Where Temple's bound loses for ¹A₁, ³B₂ and ³A₁ in He₃H⁵⁺ (triangle with a long tail, R = 1.25 bohr)

Two electrons move in the continuum around fixed nuclei: He(1), He(2) and H form an equilateral triangle of side R, and He(3) is a distance 2R beyond H, on the line from the triangle's centre, where R = 1.25. In atomic units Ĥ = h₁ + h₂ + 1/r₁₂, with h = −∇²/2 − 2/r_He(1) − 2/r_He(2) − 1/r_H − 2/r_He(3). Energies omit the nuclear repulsion, 2·2/1.25 + 4/1.25 + 2/2.5 + 2·4/3.637 ≈ 9.400. The point group is C2v, with He(1) at (0, 0.63, −1.18), He(2) at (0, −0.63, −1.18), H at (0, 0, −0.10) and He(3) at (0, 0, 2.40). In each of the sectors ¹A₁ (totally symmetric), ³B₂ (transforming like y) and ³A₁, the levels are E₀ ≤ E₁ ≤ …, with each multiplet counted once. How is a trial function's residual spread over kinetic energy, and what does weighting it gain?

Bounds are rounded outwards (lower ones and ρ down, upper ones up), and gaps and percentages come from the printed numbers. Gaps, w and w·m are rounded up, and shares of ‖r‖² down.

Certified lower bounds on the levels of h include −5.442 (1a₁), −4.067 (1b₂), −3.590 (2a₁), −3.351 (3a₁), −2.395 (4a₁) and −2.237 (2b₂). Their sums bound the levels of Ĥ, as the repulsion is positive. Bazley's projection, 1/r₁₂ ≥ (Q r₁₂ Q)⁻¹ with Q spanned by the pairs of 26 orbitals, restores part of it:

sector | some low configurations without repulsion | Bazley's E₀ ≥ | Bazley's E₁ ≥
¹A₁ | (1a₁)² −10.884, 1a₁ 2a₁ −9.032, 1a₁ 3a₁ −8.793 | −9.852 | −8.685
³B₂ | 1a₁ 1b₂ −9.509, 1a₁ 2b₂ −7.679, 1b₂ 2a₁ −7.657 | −8.794 | −7.328
³A₁ | 1a₁ 2a₁ −9.032, 1a₁ 3a₁ −8.793, 1a₁ 4a₁ −7.837 | −8.691 | −8.189

For a normalized ψ of K symmetrized correlated Gaussians, λ = ⟨Ĥ⟩ is an upper bound and r = (Ĥ − λ)ψ is the residual. If λ < ρ ≤ E₁, then (Ĥ − E₀)(Ĥ − ρ) ≥ 0, which gives Temple's E₀ ≥ λ − ‖r‖²/(ρ − λ). Even with half its kinetic energy, h is certified to stay above −8.3. So with T the electrons' kinetic energy and any s > 0, Ĥ + c ≥ (T + s)/2 for c = 16.6 + s/2. Dividing the product by Ĥ + c discounts the residual's short wavelengths, and gives the weighted bound E₀ ≥ λ − μ(ρ + c)/(ρ − λ) for a certified μ ≥ 2⟨r|(T + s)⁻¹|r⟩. Both norms are rounded up far enough to cover the rounding of λ.

Both norms come from m(t) = ⟨r|exp(−tT)|r⟩, in which kinetic energies above about 1/t are damped: ‖r‖² = m(0), and μ must be at least 2∫exp(−st)m(t)dt over t > 0. That integrand is convex, so trapezoids overestimate it, and any μ ≥ Σ w·m will do. The weight w is exp(−st) times the lengths of the intervals beside t, with 2/s for the unbounded one. Each sector's first table has m for several bases, and that sum for the largest, all rounded up. Its second compares some smaller bases' gaps with their error, estimated by the height δ of their λ above the best one.

¹A₁ has ρ = −8.685, s = 5 and c = 19.1:

t | m, K = 16 | m, K = 64 | m, K = 256 | w | w·m
0 | 1.79 | 0.536 | 0.0918 | 5.00×10⁻⁶ | 4.59×10⁻⁷
5×10⁻⁶ | not computed | not computed | 0.00328 | 2.00×10⁻⁵ | 6.56×10⁻⁸
2×10⁻⁵ | not computed | 0.104 | 0.00127 | 9.50×10⁻⁵ | 1.21×10⁻⁷
0.0001 | not computed | 0.0363 | 0.000459 | 0.000480 | 2.21×10⁻⁷
0.0005 | 0.302 | 0.0108 | 0.000173 | 0.00190 | 3.29×10⁻⁷
0.002 | 0.158 | 0.00354 | 6.85×10⁻⁵ | 0.00941 | 6.45×10⁻⁷
0.01 | 0.0524 | 0.00106 | 1.94×10⁻⁵ | 0.0457 | 8.87×10⁻⁷
0.05 | 0.0120 | 0.000240 | 3.42×10⁻⁶ | 0.148 | 5.07×10⁻⁷
0.2 | 0.00213 | 3.79×10⁻⁵ | 4.22×10⁻⁷ | 0.203 | 8.57×10⁻⁸

The sum is at most 3.33×10⁻⁶. With μ = 3.33×10⁻⁶ and λ = −9.7968423 the gap is 3.33×10⁻⁶·10.415/1.1118423 ≤ 0.0000312, against Temple's 0.0918/1.1118423 ≤ 0.0826. So E₀ ∈ [−9.7968735, −9.7968423].

K | λ | δ | ‖r‖² | μ | Temple gap/δ | weighted gap/δ
1 | −9.447 | 0.350 | 10.2 | 0.534 | 38 | 21
2 | −9.673 | 0.124 | 8.29 | 0.201 | 68 | 17
4 | −9.743 | 0.0538 | 5.87 | 0.0938 | 103 | 17
8 | −9.780 | 0.0168 | 4.01 | 0.0312 | 218 | 18
16 | −9.7930 | 0.00384 | 1.79 | 0.00756 | 421 | 19

³B₂ has ρ = −7.328, s = 5 and c = 19.1:

t | m, K = 16 | m, K = 64 | m, K = 256 | w | w·m
0 | 1.99 | 0.483 | 0.0930 | 1.00×10⁻⁶ | 9.30×10⁻⁸
1×10⁻⁶ | not computed | not computed | 0.00836 | 5.00×10⁻⁶ | 4.18×10⁻⁸
5×10⁻⁶ | not computed | not computed | 0.00252 | 1.90×10⁻⁵ | 4.79×10⁻⁸
2×10⁻⁵ | not computed | 0.0606 | 0.000832 | 9.50×10⁻⁵ | 7.91×10⁻⁸
0.0001 | 0.635 | 0.0232 | 0.000306 | 0.000480 | 1.47×10⁻⁷
0.0005 | 0.280 | 0.00828 | 0.000114 | 0.00190 | 2.17×10⁻⁷
0.002 | 0.141 | 0.00325 | 4.94×10⁻⁵ | 0.00941 | 4.65×10⁻⁷
0.01 | 0.0403 | 0.000944 | 1.55×10⁻⁵ | 0.0457 | 7.09×10⁻⁷
0.05 | 0.00925 | 0.000186 | 2.81×10⁻⁶ | 0.148 | 4.16×10⁻⁷
0.2 | 0.00155 | 2.67×10⁻⁵ | 3.41×10⁻⁷ | 0.203 | 6.93×10⁻⁸

The sum is at most 2.29×10⁻⁶. With μ = 2.29×10⁻⁶ and λ = −8.7789955 the gap is 2.29×10⁻⁶·11.772/1.4509955 ≤ 0.0000186, against Temple's 0.0930/1.4509955 ≤ 0.0641. So E₀ ∈ [−8.7790141, −8.7789955].

K | λ | δ | ‖r‖² | μ | Temple gap/δ | weighted gap/δ
2 | −8.654 | 0.125 | 10.1 | 0.208 | 61 | 15
4 | −8.723 | 0.0560 | 6.96 | 0.0835 | 89 | 13
8 | −8.766 | 0.0130 | 3.65 | 0.0234 | 195 | 15
16 | −8.7759 | 0.00310 | 1.99 | 0.00589 | 443 | 15
32 | −8.77854 | 0.000456 | 1.17 | 0.000992 | 1769 | 18

³A₁ has ρ = −8.189, s = 5 and c = 19.1:

t | m, K = 16 | m, K = 64 | m, K = 256 | w | w·m
0 | 3.04 | 0.737 | 0.138 | 5.00×10⁻⁶ | 6.90×10⁻⁷
5×10⁻⁶ | not computed | not computed | 0.00774 | 2.00×10⁻⁵ | 1.55×10⁻⁷
2×10⁻⁵ | not computed | 0.207 | 0.00315 | 9.50×10⁻⁵ | 3.00×10⁻⁷
0.0001 | not computed | 0.0676 | 0.00120 | 0.000480 | 5.76×10⁻⁷
0.0005 | 0.713 | 0.0234 | 0.000392 | 0.00190 | 7.45×10⁻⁷
0.002 | 0.252 | 0.00788 | 0.000142 | 0.00941 | 1.34×10⁻⁶
0.01 | 0.0826 | 0.00229 | 3.79×10⁻⁵ | 0.0457 | 1.74×10⁻⁶
0.05 | 0.0206 | 0.000539 | 7.19×10⁻⁶ | 0.148 | 1.07×10⁻⁶
0.2 | 0.00428 | 7.51×10⁻⁵ | 9.83×10⁻⁷ | 0.203 | 2.00×10⁻⁷

The sum is at most 6.82×10⁻⁶. With μ = 6.82×10⁻⁶ and λ = −8.686556 the gap is 6.82×10⁻⁶·10.911/0.497556 ≤ 0.000150, against Temple's 0.138/0.497556 ≤ 0.278. So E₀ ∈ [−8.686706, −8.686556].

K | λ | δ | ‖r‖² | μ | Temple gap/δ | weighted gap/δ
2 | −8.357 | 0.330 | 9.70 | 0.447 | 175 | 88
4 | −8.592 | 0.0946 | 7.95 | 0.148 | 209 | 42
8 | −8.654 | 0.0326 | 5.26 | 0.0448 | 347 | 32
32 | −8.6853 | 0.00126 | 1.69 | 0.00255 | 2703 | 44

At most 2.72 m(t) of ‖r‖² can lie at kinetic energies T < 1/t, so the rest lies higher. That share is shown for the largest basis, using a lower bound on its ‖r‖². The table also gives the factors by which the error and the two norms fall as K grows, and the enclosure's width relative to the ionization energy (the ion's ground energy, from a separate trial function, less this level's upper bound: −5.441 + 9.796 = 4.355 for ¹A₁, −5.441 + 8.778 = 3.337 for ³B₂, −5.441 + 8.686 = 3.245 for ³A₁).

sector | share of ‖r‖² | K | δ falls by | μ by | ‖r‖² by | width | seconds for the largest basis
¹A₁ | 1 − 2.72·0.00328/0.0916 ≥ 90% at T > 200000 | 4 → 16 | 14 | 12 | 3.3 | 0.00072% | 95
³B₂ | 1 − 2.72·0.00836/0.0929 ≥ 75% at T > 1000000 | 8 → 32 | 29 | 24 | 3.1 | 0.00056% | 110
³A₁ | 1 − 2.72·0.00774/0.137 ≥ 84% at T > 200000 | 4 → 32 | 75 | 58 | 4.7 | 0.0046% | 95